Building the Kantorovich potential of three electrons on 7 sites of a triangular lattice

A finite lattice model has three electrons, at most one per site. Along two unit vectors at 60°, the sites are A (1,0), B (2,0), C (1,1), D (2,1), E (0,2), F (1,2), G (0,3):

  A B
   C D
  E F
   G

The softened Coulomb pair energy 120/√(r² + 1) is rounded to w = 85, 60, 54, 42 at squared distances r² = 1, 3, 4, 7. The mean occupations are ρ = A 0.25, B 0.75, C 0.3, D 0.3, E 0.35, F 0.35, G 0.7. A plan is a mixture of configurations (lists of occupied sites) with these means, and V is the least mean repulsion of any plan. No quantum state with these occupations has less.

The pair energies are
   B  C  D  E  F  G
A 85 85 60 60 54 42
B    85 85 54 60 42
C       85 85 85 60
D          60 85 54
E             85 85
F                85

Given any potential u on the sites, call a configuration's repulsion minus its sum of u its net energy. If c is the lowest of the 35 net energies, averaging gives V ≥ c + Σ u_i ρ_i. Start from the Hartree potential Σ_{j≠i} w_ij ρ_j, rounded: u = A 177, B 142, C 212, D 193, E 188, F 199, G 136. The lowest is ADE, with c = 180 − 177 − 193 − 188 = −378, so V ≥ −378 + 502.9 = 124.9.

If every lowest configuration has at most k electrons in a set S, but ρ(S) > k, raising u on S by δ gains δ(ρ(S) − k), until a fuller configuration ties. Each step scans many sets for an S with a large gain. It lists the configurations that are lowest, then one that ties with them soonest and its present net energy.
1. S = BG has ρ = 1.45 but gets none from ADE. ADG has 1 there, at 156 − 177 − 193 − 136 = −350, so δ = 28. Now u = (177, 170, 212, 193, 188, 199, 164), c = −378, V ≥ 165.5.
2. S = B has ρ = 0.75 but gets none from ADE, ADG. BCG has 1 there, at 187 − 170 − 212 − 164 = −359, so δ = 19. Now u = (177, 189, 212, 193, 188, 199, 164), c = −378, V ≥ 179.75.
3. S = BDFG has ρ = 2.1 but gets at most 2 from ADE, ADG, BCG. BDG has 3 there, at 181 − 189 − 193 − 164 = −365, so δ = 13. Now u = (177, 202, 212, 206, 188, 212, 177), c = −404, V ≥ 181.05.
4. S = EG has ρ = 1.05 but gets 1 from ADG, BCG, BDG, BFG. BEG has 2 there, at 181 − 202 − 188 − 177 = −386, so δ = 18. Now u = (177, 202, 212, 206, 206, 212, 195), c = −422, V ≥ 181.95.
5. S = CDEF has ρ = 1.3 but gets 1 from ADG, BCG, BDG, BEG, BFG. BEF has 2 there, at 199 − 202 − 206 − 212 = −421, so δ = 1. Now u = (177, 202, 213, 207, 207, 213, 195), c = −423, V ≥ 182.25.

The lowest configurations can now be mixed into ρ, and such a plan attains the bound:
probability | configuration | repulsion | sum of u
0.3 | BCG | 85 + 42 + 60 = 187 | 610
0.3 | BEF | 54 + 60 + 85 = 199 | 622
0.25 | ADG | 60 + 42 + 54 = 156 | 579
0.05 | BDG | 85 + 42 + 54 = 181 | 604
0.05 | BEG | 54 + 42 + 85 = 181 | 604
0.05 | BFG | 60 + 42 + 85 = 187 | 610
Hence V = 0.3·187 + 0.3·199 + 0.25·156 + 0.05·181 + 0.05·181 + 0.05·187 = 182.25, which is 68.84 below the mean field, Σ_{i<j} w_ij ρ_i ρ_j = 251.09. Relative to that 68.84, the gap was 83% initially, 24% after step 1, 1.7% after step 3 and 0.44% after step 4.

Other starting points would have given:
trial potential | u, rounded | lowest | V ≥ | gap
zero | 0, 0, 0, 0, 0, 0, 0 | ADG | 156 | 38%
the Fermi–Amaldi potential, 2/3 of Σ_{j≠i} w_ij ρ_j | 118, 94, 141, 129, 126, 133, 90 | ADE | 141.65 | 59%
the potential of ρ less the one unit of charge nearest the site (its own first) | 113, 120, 153, 133, 133, 144, 110 | ADG | 178 | 6.2%